Does a stack of five dielectric layers reflect at every angle up to 90°?

An infinite stack of period 1 has thicknesses d = 0.4, 0.25, 0.15, 0.15 and 0.05 and permittivities ε = 10, 5, 16, 12.5 and 20. Let ν be the period over the vacuum wavelength, and λ = (2πν)². Light that has angle θ in vacuum obeys −(p u′)′ = λ w u, with p = 1 and w = ε − sin²θ for TE waves, or p = 1/ε and w = 1 − sin²θ/ε for TM waves. The first gap runs from ν₁ to ν₂. Is any frequency in it for both polarizations and all θ ≤ 90°?

Bounds are rounded outwards (lower ones down, upper ones up). Percentages come from the printed numbers.

As θ grows w falls, so by min–max every edge rises, and only ν₂ at 0° and ν₁ at 90° matter. At 0° the two polarizations have the same bands, so start there with TE. The edges are the two lowest antiperiodic eigenvalues λⱼ = 1/xⱼ, and by Hadamard's theorem the period's transfer matrix has (2 + tr T)/4 = Π(1 − λxⱼ). A layer with r = d/p, m = wd and φ² = λrm multiplies (u, pu′) by [[cos φ, r sin φ/φ], [−λm sin φ/φ, cos φ]]. The running product T is a power series with exact rational coefficients, shown here cut short and rounded:

through layer | r | m | T₁₁ | T₁₂ | T₂₁ | T₂₂
1 | 0.4 | 4 | 1 − 0.8λ + 0.10667λ² | 0.4 − 0.10667λ | −4λ + 1.0667λ² | 1 − 0.8λ + 0.10667λ²
2 | 0.25 | 1.25 | 1 − 1.9563λ + 0.55449λ² | 0.65 − 0.38219λ | −5.25λ + 2.7568λ² | 1 − 1.4563λ + 0.39511λ²
3 | 0.15 | 2.4 | 1 − 2.9238λ + 1.3728λ² | 0.8 − 0.726625λ | −7.65λ + 8.5408λ² | 1 − 3.1963λ + 1.6735λ²
4 | 0.15 | 1.875 | 1 − 4.2119λ + 3.1221λ² | 0.95 − 1.3256λ | −9.525λ + 15.186λ² | 1 − 4.8369λ + 3.5590λ²
5 | 0.05 | 1 | 1 − 4.7131λ + 3.9908λ² | 1 − 1.5916λ | −10.525λ + 19.645λ² | 1 − 5.8119λ + 5.0135λ²

The full, unrounded product has
(2 + tr T)/4 ≈ 1 − 2.63125 λ + 2.25109 λ² − 0.764975 λ³ + 0.138648 λ⁴ − 0.0156012 λ⁵ + …

The xⱼ are the Green's operator's eigenvalues, all positive, and Newton's identities give its traces sₙ = Σ xⱼⁿ:
s₁ = Σr Σm/4 = 1×10.525/4 = 2.63125
s₂ ≈ 2.63125 s₁ − 2.25109 × 2 ≈ 2.42130
s₃ ≈ 2.63125 s₂ − 2.25109 s₁ + 0.764975 × 3 ≈ 2.74279
s₄ ≈ 2.63125 s₃ − 2.25109 s₂ + 0.764975 s₁ − 0.138648 × 4 ≈ 3.22465
s₅ ≈ 2.63125 s₄ − 2.25109 s₃ + 0.764975 s₂ − 0.138648 s₁ + 0.0156012 × 5 ≈ 3.87602

Since x₁ ≤ s₁, ν₁ ≥ 0.0981 (Lyapunov, Krein). The ratio sₙ/sₙ₋₁ bounds x₁ from below, being a weighted mean of the xⱼ. Likewise the roots of (s₃ − xs₂)(s₅ − xs₄) = (s₄ − xs₃)² are Ritz values, and bound x₁ and x₂ from below. From these s₂ to s₅, x² − 1.8967x + 0.81678 ≈ 0, so x₁ ≥ 1.2357 and x₂ ≥ 0.660. Each leaves less of s₅ for the other: x₁⁵ + x₂⁵ ≤ s₅, with x₂ ≤ x₁, gives x₁ ≤ 1.3027 and x₂ ≤ 0.999. The exact traces confirm all four. Without rounding, in terms of ν = 1/(2π√x), and ending at other traces, against a true gap of about 0.02925 (uncertified, from the roots of 2 + tr T):

last trace | ν₁ | ν₂ | share of the gap proved
1 | ≥ 0.0981 | ≥ 0.138 | none
2 | [0.127, 0.166] | ≥ 0.151 | none
3 | [0.134, 0.150] | ≥ 0.152 | 6.84%
4 | [0.1374, 0.1463] | [0.154, 0.378] | 26.3%
5 | [0.1394, 0.1432] | [0.159, 0.196] | 54.0%
6 | [0.14072, 0.14131] | [0.1668, 0.1734] | 87.1%
7 | [0.140942, 0.141001] | [0.16965, 0.17064] | 97.9%
8 | [0.1409645, 0.1409702] | [0.17013, 0.17028] | 99.7%
9 | [0.1409666, 0.1409673] | [0.170205, 0.170226] | 99.96%

For TM at 90°:

through layer | r | m | T₁₁ | T₁₂ | T₂₁ | T₂₂
1 | 4 | 0.36 | 1 − 0.72λ + 0.0864λ² | 4 − 0.96λ | −0.36λ + 0.0864λ² | 1 − 0.72λ + 0.0864λ²
2 | 1.25 | 0.2 | 1 − 1.295λ + 0.30575λ² | 5.25 − 2.4121λ | −0.56λ + 0.28373λ² | 1 − 1.645λ + 0.40434λ²
3 | 2.4 | 0.140625 | 1 − 2.8078λ + 1.2856λ² | 7.65 − 7.3810λ | −0.700625λ + 0.56825λ² | 1 − 2.5520λ + 1.0674λ²
4 | 1.875 | 0.138 | 1 − 4.2508λ + 2.7738λ² | 9.525 − 13.237λ | −0.838625λ + 1.0523λ² | 1 − 3.7371λ + 2.4645λ²
5 | 1 | 0.0475 | 1 − 5.1132λ + 3.9338λ² | 10.525 − 17.208λ | −0.886125λ + 1.2745λ² | 1 − 4.2133λ + 3.1856λ²

The full, unrounded product has
(2 + tr T)/4 ≈ 1 − 2.331616 λ + 1.779853 λ² − 0.5407692 λ³ + 0.08771440 λ⁴ − 0.008836705 λ⁵ + …

s₁ = Σr Σm/4 = 10.525×0.886125/4 = 2.33161640625
s₂ ≈ 2.331616 s₁ − 1.779853 × 2 ≈ 1.876728
s₃ ≈ 2.331616 s₂ − 1.779853 s₁ + 0.5407692 × 3 ≈ 1.848182
s₄ ≈ 2.331616 s₃ − 1.779853 s₂ + 0.5407692 s₁ − 0.08771440 × 4 ≈ 1.878959
s₅ ≈ 2.331616 s₄ − 1.779853 s₃ + 0.5407692 s₂ − 0.08771440 s₁ + 0.008836705 × 5 ≈ 1.946062

From these s₂ to s₅, x² − 1.62481x + 0.598904 ≈ 0, so x₁ ≥ 1.0595 and x₂ ≥ 0.565. Then x₁ ≤ 1.1356 and x₂ ≤ 0.907. The exact traces confirm all four. Without rounding, in terms of ν = 1/(2π√x), and ending at other traces, against a true gap of about 0.02643:

last trace | ν₁ | ν₂ | share of the gap proved
1 | ≥ 0.104 | ≥ 0.147 | none
2 | [0.135, 0.178] | ≥ 0.161 | none
3 | [0.143, 0.161] | ≥ 0.162 | 3.78%
4 | [0.147, 0.158] | [0.163, 0.430] | 18.9%
5 | [0.1493, 0.1547] | [0.167, 0.212] | 46.5%
6 | [0.15122, 0.15221] | [0.1742, 0.1821] | 83.2%
7 | [0.15160, 0.15172] | [0.1774, 0.1786] | 97.2%
8 | [0.151646, 0.151657] | [0.17798, 0.17815] | 99.6%
9 | [0.1516501, 0.1516512] | [0.178066, 0.178090] | 99.9%

So ν₁ at 90° lies in [0.1516501, 0.1516512] for TM, and nine traces likewise put it in [0.14689, 0.14690] for TE, against [0.170205, 0.170226] for ν₂ at 0°. Hence 0.1516512 < ν < 0.170205 is in the gap throughout, which is 63% of the gap proved at 0°.